Is there a bond in the 4dσ state of FH⁹⁺?

An electron in ℝ³ has H = −½Δ − 9/r_A − 1/r_B in atomic units, with A and B fixed R apart. In ξ = (r_A+r_B)/R and η = (r_B−r_A)/R, the level that becomes 4d in the united atom, 4dσ, has axial angular momentum m = 0, one node in ξ and 2 nodes in η. With its energy E(R), does W = E + 9/R have a well, or dip under its limit at infinite R?

Bounds are rounded outwards (lower ones down, upper ones up), with distances after "good to" rounded up. The percentage and the limit on t come from the printed numbers, and are rounded down.

2sσ, 3pσ and 4dσ never cross, so at large R they end at −81/8 (n = 2 on A), −9/2 (n = 3 on A) and −81/32 (n = 4 on A), 4dσ with parabolic numbers n₁ = 1, n₂ = 2. There W ≈ −81/32 + 8/R − 2/(3R²) + 8/(9R³) (uncertified), which repels at long range through the charges 1 and 8 of the fragments.

With E = −2p²/R², 2r_Ar_B(H−E) is the sum of X = −∂(ξ²−1)∂ + p²(ξ²−1) − 10Rξ on ξ > 1 and Y = −∂(1−η²)∂ + p²(1−η²) − 8Rη on |η| < 1. X's second eigenvalue α and Y's third β grow with p and cancel at the level, so 4dσ lies above a trial energy exactly when α + β > 0 there. On Laguerre and Legendre series, X and Y are diagonal plus a sum of squares. Dropping the squares beyond a cut gives exact floors under α and β, and zeroing the coefficients beyond it gives ceilings. At R = 33.8, cuts at N Laguerre and L Legendre terms give:
N | L | W ≥ | W ≤ | above −81/32?
3 | 16 | −5.027 | −1.793 | undecided
3 | 18 | −3.347 | −2.005 | undecided
3 | 20 | −2.574 | −2.155 | undecided
3 | 23 | −2.385 | −2.266 | yes
3 | 26 | −2.305 | −2.292 | yes
3 | 29 | −2.296 | −2.294 | yes

By the virial theorem the product RE falls as R grows, with slope −⟨−½Δ⟩. So a floor under E at R keeps W ≥ −81/32 inwards as far as (RE + 9)/(−81/32). From R = 40:
E(40) ≥ −2.56, so RW ≥ 40×(−2.56) + 9 = −93.4, good to 36.9.
E(36.9) ≥ −2.56, so RW ≥ 36.9×(−2.56) + 9 = −85.464, good to 33.8.
E(33.8) ≥ −2.57, so RW ≥ 33.8×(−2.57) + 9 = −77.866, good to 30.8.
E(30.8) ≥ −2.57, so RW ≥ 30.8×(−2.57) + 9 = −70.156, good to 27.8.
E(27.8) ≥ −2.57, so RW ≥ 27.8×(−2.57) + 9 = −62.446, good to 24.7.
E(24.7) ≥ −2.58, so RW ≥ 24.7×(−2.58) + 9 = −54.726, good to 21.7.
E(21.7) ≥ −2.58, so RW ≥ 21.7×(−2.58) + 9 = −46.986, good to 18.6.
E(18.6) ≥ −2.59, so RW ≥ 18.6×(−2.59) + 9 = −39.174, good to 15.5.
E(15.5) ≥ −2.6, so RW ≥ 15.5×(−2.6) + 9 = −31.3, good to 12.4.
E(12.4) ≥ −2.62, so RW ≥ 12.4×(−2.62) + 9 = −23.488, good to 9.3.
E(9.3) ≥ −2.65, so RW ≥ 9.3×(−2.65) + 9 = −15.645, good to 6.2.
E(6.2) ≥ −2.71, so RW ≥ 6.2×(−2.71) + 9 = −7.802, good to 3.1.
E(3.1) ≥ −2.89, so RW ≥ 3.1×(−2.89) + 9 = 0.041, which isn't negative.
These 13 steps (0.1 s) prove W ≥ −81/32 for all R ≤ 40. They exclude neither a well above −81/32 nor one beyond 40. The 8/R alone would allow steps of 8/(81/32) ≈ 3.16; the first is 3.1, and the shortest but the last 3.

At R = 33.8, E ≤ −2.5613 lies at least 0.03 under −81/32, which is at least 11.2% of the repulsion 9/33.8. Multiplying both charges by t and dividing R by t multiplies E by t² and the repulsion by t³, so 4dσ would dip under its limit for t < 0.112.